Five strictly correlated electrons in a harmonic wire

On a continuous line, ρ is the density of oscillator levels of unit length, occupied by 1 in n = 0, 2 in n = 1, 1 in n = 2 and 1 in n = 3. Pairs at distance d repel with w = 1/d. V is the least mean repulsion of any plan, a joint distribution of the five positions with density ρ.

Bounds on the repulsion are rounded outwards (lower ones down, upper ones up), but the terms of a sum to the nearest. Gaps come from the printed numbers.

Let N(x) be the mean number to the left of x. For falling, convex w, Seidl's plan is optimal (Colombo, De Pascale and Di Marino): draw t uniformly from (0, 1), and put the electrons where N(x) = t, t + 1, t + 2, t + 3 and t + 4. It keeps the count in every interval as steady as whole numbers allow. Here the electrons' territories meet at x = −1.34, −0.51, 0.51 and 1.34.

To bound its energy, cut t into K equal slices. Since w is convex, a pair's mean repulsion in a slice is at least w at its mean distance (Jensen), and at most the chord of w there, drawn across all distances that the positions' ranges allow (w at the least, if they are unbounded). For K = 5, with the chords from unrounded positions:
t | ranges of the positions | mean positions | repulsion ≥ | ≤
0 to 0.2 | −∞ to −2.24, −1.34 to −1.17, −0.51 to −0.33, 0.51 to 0.68, 1.34 to 1.53 | −2.55, −1.25, −0.42, 0.59, 1.44 | 0.769 + 0.469 + 0.318 + 0.251 + 1.205 + 0.543 + 0.372 + 0.990 + 0.538 + 1.176 ≥ 6.63 | 7.31
0.2 to 0.4 | −2.24 to −1.95, −1.17 to −1.00, −0.33 to −0.12, 0.68 to 0.84, 1.53 to 1.73 | −2.086, −1.081, −0.226, 0.756, 1.627 | 0.995 + 0.538 + 0.352 + 0.269 + 1.170 + 0.544 + 0.369 + 1.018 + 0.540 + 1.148 ≥ 6.94 | 7.18
0.4 to 0.6 | −1.95 to −1.73, −1.00 to −0.84, −0.12 to 0.12, 0.84 to 1.00, 1.73 to 1.95 | −1.835, −0.916, 0.000, 0.916, 1.835 | 1.088 + 0.545 + 0.364 + 0.272 + 1.092 + 0.546 + 0.364 + 1.092 + 0.545 + 1.088 ≥ 6.99 | 7.23
0.6 to 0.8 | −1.73 to −1.53, −0.84 to −0.68, 0.12 to 0.33, 1.00 to 1.17, 1.95 to 2.24 | −1.627, −0.756, 0.226, 1.081, 2.086 | 1.148 + 0.540 + 0.369 + 0.269 + 1.018 + 0.544 + 0.352 + 1.170 + 0.538 + 0.995 ≥ 6.94 | 7.18
0.8 to 1 | −1.53 to −1.34, −0.68 to −0.51, 0.33 to 0.51, 1.17 to 1.34, 2.24 to ∞ | −1.44, −0.59, 0.42, 1.25, 2.55 | 1.176 + 0.538 + 0.372 + 0.251 + 0.990 + 0.543 + 0.318 + 1.205 + 0.469 + 0.769 ≥ 6.63 | 7.31

Averaging over the slices, with the last upper bound standing for V in gap/V:
K | V ≥ | V ≤ | gap/V | time
1 | 6.76 | no bound | – | 0.02 s
2 | 6.80 | 9.59 | 41% | 0.04 s
5 | 6.826 | 7.242 | 6.1% | 0.1 s
20 | 6.840 | 6.876 | 0.53% | 0.3 s
100 | 6.84217 | 6.84513 | 0.043% | 2 s
500 | 6.84231 | 6.84266 | 0.0051% | 8 s

The dual certificate is the Kantorovich potential u, whose slope at x is the leftward force from the other electrons when one is at x. With u(−∞) = 0, uncertified and from unrounded positions:
x | ρ | N(x) | the others | u′ | u
−3 | 0.060 | 0.013 | −1.3, −0.5, 0.5, 1.4 | 0.65 | 1.52
−2.5 | 0.31 | 0.093 | −1.3, −0.4, 0.6, 1.4 | 1.05 | 1.94
−2 | 0.77 | 0.360 | −1.0, −0.2, 0.8, 1.7 | 1.56 | 2.59
−1.5 | 1.1 | 0.832 | −0.7, 0.4, 1.2, 2.3 | 1.88 | 3.46
−1 | 1.2 | 1.396 | −2.0, −0.1, 0.8, 1.7 | 0.63 | 4.12
−0.5 | 1.2 | 2.013 | −3.0, −1.3, 0.5, 1.4 | −0.36 | 4.20
0 | 0.85 | 2.500 | −1.8, −0.9, 0.9, 1.8 | 0.00 | 4.05
0.5 | 1.2 | 2.987 | −1.4, −0.5, 1.3, 3.0 | 0.36 | 4.20
1 | 1.2 | 3.604 | −1.7, −0.8, 0.1, 2.0 | −0.63 | 4.12
1.5 | 1.1 | 4.168 | −2.3, −1.2, −0.4, 0.7 | −1.88 | 3.46
2 | 0.77 | 4.640 | −1.7, −0.8, 0.2, 1.0 | −1.56 | 2.59
2.5 | 0.31 | 4.907 | −1.4, −0.6, 0.4, 1.3 | −1.05 | 1.94
3 | 0.060 | 4.987 | −1.4, −0.5, 0.5, 1.3 | −0.65 | 1.52